A one-dimensional cluster A₂BC with contact forces

The real line holds two bosons A of mass 1, one particle B of mass 1 and one particle C of mass 2. H = Σpᵢ²/2mᵢ + Σgᵢⱼδ(xᵢ − xⱼ) over six pairs (ħ = 1), where g(AA) = −1, g(AB) = −2, g(AC) = −4 and g(BC) = −3. Is A₂BC stable, and where is the bottom E of its spectrum?

Decimal bounds, including those on the margin of stability, are rounded outwards (lower ones down, upper ones up). Percentages come from the printed bounds.

A pair of reduced mass μ has the cusp exp(−κ|x|), with κ = −μg: κ(AA) = 1 × 1/2 = 1/2, κ(AB) = 2 × 1/2 = 1, κ(AC) = 4 × 2/3 = 8/3 and κ(BC) = 3 × 2/3 = 2. So A₂ is bound at −½ × 1/2 × 1 = −1/4, AB is bound at −½ × 1 × 2 = −1, AC is bound at −½ × 8/3 × 4 = −16/3 and BC is bound at −½ × 2 × 3 = −3.

Hall–Post: the internal kinetic energy is the sum of the pairs' relative ones with weights (mᵢ + mⱼ)/5, and each weight divides that pair's energy. That gives E ≥ −(1/4)/(2/5) − 2 × 1/(2/5) − 2 × (16/3)/(3/5) − 3/(3/5) = −2045/72 ≥ −28.4028.

Barta: E is at least the least Hψ/ψ of any positive ψ. The product ψ of the six cusps cancels every δ, and decays in each gap at the rate a = Σκ of the pairs spanning it. With vᵢ = −∂ᵢ ln ψ/mᵢ, the six orderings up to reflection have
ordering | a | v | Hψ/ψ = −Σ½mv² | probability
AABC | 25/6, 22/3, 22/3 | −25/6, −19/6, 0, 11/3 | −625/72 − 361/72 − 121/9 = −977/36 | 0.1049
AACB | 25/6, 22/3, 4 | −25/6, −19/6, 5/3, 4 | −625/72 − 361/72 − 25/9 − 8 = −881/36 | 0.1923
ABAC | 25/6, 37/6, 22/3 | −25/6, −2, −7/6, 11/3 | −625/72 − 2 − 49/72 − 121/9 = −893/36 | 0.1247
ABCA | 25/6, 37/6, 25/6 | −25/6, −2, 1, 25/6 | −625/72 − 2 − 1 − 625/72 = −733/36 | 0.2195
ACAB | 25/6, 37/6, 4 | −25/6, −1, 13/6, 4 | −625/72 − 1 − 169/72 − 8 = −721/36 | 0.2287
BAAC | 4, 37/6, 22/3 | −4, −13/6, −7/6, 11/3 | −8 − 169/72 − 49/72 − 121/9 = −881/36 | 0.1299
The least value, in AABC, proves E ≥ −977/36 ≥ −27.1389. The probabilities go as 1/Πa, and averaging with their unrounded values gives E ≤ −22.8747.

The v need not be a gradient. Squaring ∂ᵢ + mᵢvᵢ proves E ≥ −max Σ½mv² whenever the separation speeds of two neighbours, before and after their exchange, add up to at least −2g: 2 for AA, 4 for AB, 8 for AC and 6 for BC. The optimum rounds to this, with v reversed and negated in mirror images.
ordering | v | Σ½mv²
AABC | −3.86, −2.86, −0.03, 3.38 | 22.96445
AACB | −4.01, −3.01, 1.47, 4.06 | 22.9728
ABAC | −4.08, −2.04, −0.87, 3.49 | 22.96255
ABCA | −4.36, −2.07, 0.93, 4.57 | 22.9546
ACAB | −4.5, −1.06, 2.46, 4.17 | 22.96885
BAAC | −3.99, −2.03, −1.03, 3.53 | 23.01185
In ACAB, for instance, AC has 3.44 + 4.56 = 8 with CAAB, CA has 3.52 + 4.48 = 8 with AACB and AB has 1.71 + 2.29 = 4 with ACBA. Hence E ≥ −23.01185.

For an upper bound, let the rate in a gap depend freely on the two groups that it separates: a = 4.3 for A–ABC, 4.1 for B–A₂C, 7.1 for C–A₂B, 7.2 for A₂–BC and 6.3 for AB–AC.
ordering | probability | v | Σ½mv² | contacts Σga
AABC | 0.1119 | −4.3, −2.9, 0.1, 3.55 | 26.06 | −4.3 − 14.4 − 21.3 = −40
AACB | 0.1937 | −4.3, −2.9, 1.55, 4.1 | 24.26 | −4.3 − 28.8 − 12.3 = −45.4
ABAC | 0.1278 | −4.3, −2, −0.8, 3.55 | 24.17 | −8.6 − 12.6 − 28.4 = −49.6
ABCA | 0.2111 | −4.3, −2, 1, 4.3 | 21.49 | −8.6 − 18.9 − 17.2 = −44.7
ACAB | 0.2214 | −4.3, −1, 2.2, 4.1 | 21.07 | −17.2 − 25.2 − 8.2 = −50.6
BAAC | 0.1341 | −4.1, −2.2, −0.8, 3.55 | 23.75 | −8.2 − 6.3 − 28.4 = −42.9
The unrounded entries give E ≤ −22.9120, and sums of 3, 8 and 24 such functions, with identical particles told apart and then symmetrized, give −22.9214, −22.9350 and −22.9378 (1.1 s).

Against E ≤ −22.9378, relative gaps are 24% for Hall–Post, 18% for Barta and 0.15% for the unrounded v, whose bound is −22.9712 (20 ms). Uncertified, the optimum's multipliers (and the trial state) give probability 0.211 (0.219) to ACAB, 0.202 (0.206) to ABCA and 0.200 (0.198) to AACB, the trial state's three likeliest orderings, while ⟨δ⟩ is 2.08 (2.12) for AA, 2.23 (2.23) for AB, 3.27 (3.26) for AC and 2.92 (2.92) for BC.

The same bound on the fragments gives thresholds of at least −12.5429 for B + A₂C, at least −11.6954 for A + ABC, −19/3 for AB + AC, −13/4 for A₂ + BC and at least −2.8728 for C + A₂B. So A₂BC is stable, by at least 10.3949, or about 45% of |E|.